Density-matrix bounds for GeO₂ as its Ge–O bonds stretch, (12e, 10o)

The model geometry is linear, with these bond lengths in Å: each Ge–O 1.62. From there Ge–O1 and Ge–O2 are set to r = 1.4, 1.62, 1.9, 2.3, 2.8 and 3.2 Å, the pieces moving rigidly. At each point H is the Coulomb Hamiltonian of 12 electrons in the 10 natural orbitals of a ¹Ag CASSCF/cc-pVDZ solution, with 18 inner orbitals (7 ag, 1 b₁g, 1 b₂g, 1 b₃g, 4 b₁u, 2 b₂u, 2 b₃u) kept full. The orbitals are instead those of ¹B₃u at 2.8 and 3.2 Å. This finite model is defined by its integrals in double precision, and its lower bounds say nothing about the continuum.

Orbitals at 1.62 Å (D2h labels; main atomic weights; outer means beyond the valence shells):
1 (b₂u), 2 (b₃u): π(Ge–O); O 2p 71%, Ge 4p 28%
3 (ag): σ(Ge–O); O 2p 55%, Ge 4s 44%
4 (b₂g), 5 (b₃g): nonbonding π; O 2p 99%
6 (b₁u): σ(Ge–O); O 2p 85%, Ge 4p 13%
7 (ag): σ*(Ge–O); Ge 4s 49%, O 2p 42%
8 (b₂u), 9 (b₃u): π*(Ge–O); Ge 4p 68%, O 2p 27%
10 (b₁u): partly outer σ

E(r) is H's lowest singlet eigenvalue, in millihartree (mEh) from −2224.961 hartree. The correlation energy will mean its depth below Φ, the closed-shell determinant of these orbitals with most weight in that state (or the lowest, where none has any). How do the lower bounds hold up along this path, and do MP2 or coupled cluster fall below them?

Energy bounds are rounded outwards (lower ones down, upper ones up), and MP2, CCSD and CCSD(T) energies towards E. The bounds' gaps, and the percentages that follow, come from the printed numbers.

⟨H⟩ is linear in the one- and two-electron density matrices (the moments), so its minimum under conditions that every state obeys is a lower bound, here certified in interval arithmetic. The minimizing moments are called the optimum. With annihilators a, occupations n = a†a and their total N, ⟨B†B⟩ ≥ 0 for any linear combination B of monomials aa (D), a†a† (Q) or a†a (G). For aaa (T1) or a†aa (T2), the three-electron terms cancel in ⟨B†B + BB†⟩ ≥ 0. The moments are spin-invariant, and obey the sum rules ⟨X(N − 12)⟩ = ⟨XS_z⟩ = 0 for X = 1 or a†a.

Full CI gives the trial state Ψ, which is numerically exact, so the gaps below are the lower bounds' own slack.
r | state | natural occupations | weight of Φ | correlation energy | E ≤
1.4 Å | ¹Ag | 1.98 1.98 1.98 1.97 1.97 1.96 0.05 0.04 0.04 0.01 | 0.93 | 146 | −29.426
1.62 Å | ¹Ag | 1.97 1.97 1.97 1.96 1.96 1.93 0.08 0.07 0.07 0.02 | 0.89 | 186 | −186.216
1.9 Å | ¹Ag | 1.96 1.96 1.95 1.93 1.93 1.85 0.18 0.11 0.11 0.03 | 0.81 | 243 | −124.51
2.3 Å | ¹Ag | 1.95 1.90 1.90 1.84 1.84 1.63 0.42 0.23 0.23 0.07 | 0.61 | 328 | 22.5
2.8 Å | ¹B₃u | 1.97 1.83 1.80 1.49 1.18 1.18 1.08 0.75 0.38 0.34 | < 0.01 | 382 | 68.7
3.2 Å | ¹B₃u | 1.97 1.83 1.82 1.33 1.17 1.10 1.04 0.86 0.52 0.37 | < 0.01 | 343 | 80.79
At 2.8 Å and 3.2 Å, Φ is a poor reference. It may lie well above the Hartree–Fock determinant, which would make the relative gaps there look smaller.

Lower bounds, with each gap as a share of the correlation energy:
r | DQ | DQG | DQG+T1 | DQG+T1+T2
1.4 Å | −1518 (1020%) | −44.37 (10%) | −39.66 (7.0%) | −30.156 (0.50%)
1.62 Å | −2335 (1155%) | −209.9 (13%) | −202.91 (9.0%) | −187.998 (0.96%)
1.9 Å | −2819 (1109%) | −166.9 (17%) | −156.0 (13%) | −129.90 (2.2%)
2.3 Å | −3034 (932%) | −66.9 (27%) | −45.9 (21%) | −8.2 (9.4%)
2.8 Å | −3017 (808%) | 8.7 (16%) | 19.3 (13%) | 43.4 (6.6%)
3.2 Å | −2954 (885%) | 46.8 (9.9%) | 53.1 (8.1%) | 68.64 (3.5%)
mean seconds | 0.09 | 0.1 | 0.4 | 2.5

Next is the DQG optimum, uncertified. An eigenvalue is the least value of a condition's mean square over B with coefficients of norm 1 (– if above −10⁻⁵). At 2.3 Å, 2.8 Å and 3.2 Å another singlet is so close that the optimum may resemble a mixture of states.
r | DQG gap | largest difference from Ψ's occupations | T1 eigenvalue | T2 eigenvalue | gap closed by T1
1.4 Å | 14.944 | 0.016 | −0.0035 | −0.0096 | 32%
1.62 Å | 23.684 | 0.039 | −0.0086 | −0.017 | 30%
1.9 Å | 42.39 | 0.13 | −0.018 | −0.032 | 26%
2.3 Å | 89.4 | 0.68 | −0.051 | −0.062 | 23%
2.8 Å | 60.0 | 0.42 | −0.086 | −0.095 | 18%
3.2 Å | 33.99 | 0.34 | −0.099 | −0.13 | 19%

At 1.62 Å, Ψ has the leading weights |2222220000⟩ 0.888, |2222111100⟩ 0.014, |2221211010⟩ 0.014 (digits are occupations of that point's natural orbitals, in order). The DQG optimum violates T1, for example on orbitals 6 [σ(Ge–O)], 7 [σ*(Ge–O)] and 10 [partly outer σ]. For B = a₁₀↑a₇↑a₆↑ (braces are anticommutators), {B†, B} = n₆↑n₇↑n₁₀↑ + (1−n₆↑)(1−n₇↑)(1−n₁₀↑) = 1 − n₆↑ − n₇↑ − n₁₀↑ + n₆↑n₇↑ + n₆↑n₁₀↑ + n₇↑n₁₀↑ has the rounded mean 0.000 in Ψ, but −0.006 in that optimum. Alone, this inequality gives E ≥ −208.9, closing 4.2% of the gap.

That optimum also violates T2, for example on orbitals 1, 2 [π(Ge–O)], 5 [nonbonding π] and 8, 9 [π*(Ge–O)]. Take B₁ = a†₂↑a₅↑a₁↑ and B₂ = a†₉↑a₈↑a₅↑.
rounded mean of | Ψ | DQG
{B₁†, B₁} = n₁↑(1−n₂↑)n₅↑ + (1−n₁↑)n₂↑(1−n₅↑) = n₂↑ − n₁↑n₂↑ + n₁↑n₅↑ − n₂↑n₅↑ | 0.0113 | 0.0190
{B₂†, B₂} = n₅↑n₈↑(1−n₉↑) + (1−n₅↑)(1−n₈↑)n₉↑ | 0.0115 | 0.0035
{B₁†, B₂} = −[n₅↑ + (1−n₅↑)]a†₁↑a†₉↑a₈↑a₂↑ = −a†₁↑a†₉↑a₈↑a₂↑ | 0.0095 | 0.0127
In the last column the cross term's size exceeds the Cauchy–Schwarz limit √(0.0190×0.0035) = 0.0082. For B = B₁ − 2B₂, ⟨B†B + BB†⟩ = 0.0190 + 4×0.0035 − 4×0.0127 = −0.0178, against 0.0193 in Ψ. Alone, this 2×2 block gives E ≥ −209.6, closing 1.3% of the gap.

At 2.3 Å, where the DQG gap is largest in mEh, Ψ has the leading weights |2222220000⟩ 0.611, |2222202000⟩ 0.062, |2222111100⟩ 0.042. The DQG optimum violates T1, for example on orbitals 6 [σ(Ge–O)] and 7, 10 [σ*(Ge–O)]. For B = a₁₀↑a₇↑a₆↑, {B†, B} = n₆↑n₇↑n₁₀↑ + (1−n₆↑)(1−n₇↑)(1−n₁₀↑) = 1 − n₆↑ − n₇↑ − n₁₀↑ + n₆↑n₇↑ + n₆↑n₁₀↑ + n₇↑n₁₀↑ has the mean 0.011 in Ψ, but −0.049 in that optimum. Alone, this inequality gives E ≥ −63.5, closing 3.8% of the gap.

That optimum also violates T2, for example on orbitals 2, 3 [π(Ge–O)], 5 [nonbonding π] and 8, 9 [π*(Ge–O)]. Take B₁ = a†₃↑a₅↑a₂↑ and B₂ = a†₉↑a₈↑a₅↑.
rounded mean of | Ψ | DQG
{B₁†, B₁} = n₂↑(1−n₃↑)n₅↑ + (1−n₂↑)n₃↑(1−n₅↑) = n₃↑ − n₂↑n₃↑ + n₂↑n₅↑ − n₃↑n₅↑ | 0.039 | 0.125
{B₂†, B₂} = n₅↑n₈↑(1−n₉↑) + (1−n₅↑)(1−n₈↑)n₉↑ | 0.042 | −0.004
{B₁†, B₂} = −[n₅↑ + (1−n₅↑)]a†₂↑a†₉↑a₈↑a₃↑ = −a†₂↑a†₉↑a₈↑a₃↑ | −0.030 | −0.053
The last column's −0.004 for B₂ is already impossible, and the cross term makes it worse. For B = B₁ + 2B₂, ⟨B†B + BB†⟩ = 0.125 − 4×0.004 − 4×0.053 = −0.103, against 0.087 in Ψ. Alone, this 2×2 block gives E ≥ −66.6, closing 0.3% of the gap.

At 3.2 Å, Ψ has the leading weights |2222120100⟩ 0.083, |2222102100⟩ 0.072, |2221120110⟩ 0.048. The DQG optimum violates T1, for example on orbitals 6 [π(Ge–O)], 7 [nonbonding π] and 8 [π*(Ge–O)]. For B = a₈↑a₇↑a₆↑, {B†, B} = n₆↑n₇↑n₈↑ + (1−n₆↑)(1−n₇↑)(1−n₈↑) = 1 − n₆↑ − n₇↑ − n₈↑ + n₆↑n₇↑ + n₆↑n₈↑ + n₇↑n₈↑ has the mean 0.001 in Ψ, but −0.085 in that optimum. Alone, this inequality gains next to nothing.

MP2, CCSD (iterated from the CISD amplitudes) and CCSD(T) are floating-point values for the same H, on the restricted Hartree–Fock solution that Φ relaxes to. A – means that the method was not run, the reference being too poor, or did not converge. A ? means that the printed bounds do not decide. Unmarked values lie above E.
r | HOMO–LUMO gap (hartree) | MP2 | CCSD | CCSD(T)
1.4 Å | 0.87 | −22.8 | −22.7 | −29.78 ?
1.62 Å | 0.69 | −176.7 | −173.5 | −186.74 ?
1.9 Å | 0.53 | −89.4 | −102.2 | −122.3
2.3 Å | 0.34 | 153.9 | 53.5 | 33.0
2.8 Å | – | – | – | –
3.2 Å | – | – | – | –
None of the values shown falls below a lower bound.

One point's lower bound and another's upper bound enclose E(3.2 Å) − E(1.62 Å), which the trial energies put at 267.006.
conditions | at least | at most | width over that
DQG | 46.8 − (−186.216) = 233.016 | 80.79 − (−209.9) = 290.69 | 22%
DQG+T1 | 53.1 − (−186.216) = 239.316 | 80.79 − (−202.91) = 283.7 | 17%
DQG+T1+T2 | 68.64 − (−186.216) = 254.856 | 80.79 − (−187.998) = 268.788 | 5.2%
DQG proves that 1.62 Å is the lowest of these points in this orbital space, whereas DQ cannot rule out 1.4 Å, 1.9 Å, 2.3 Å, 2.8 Å or 3.2 Å.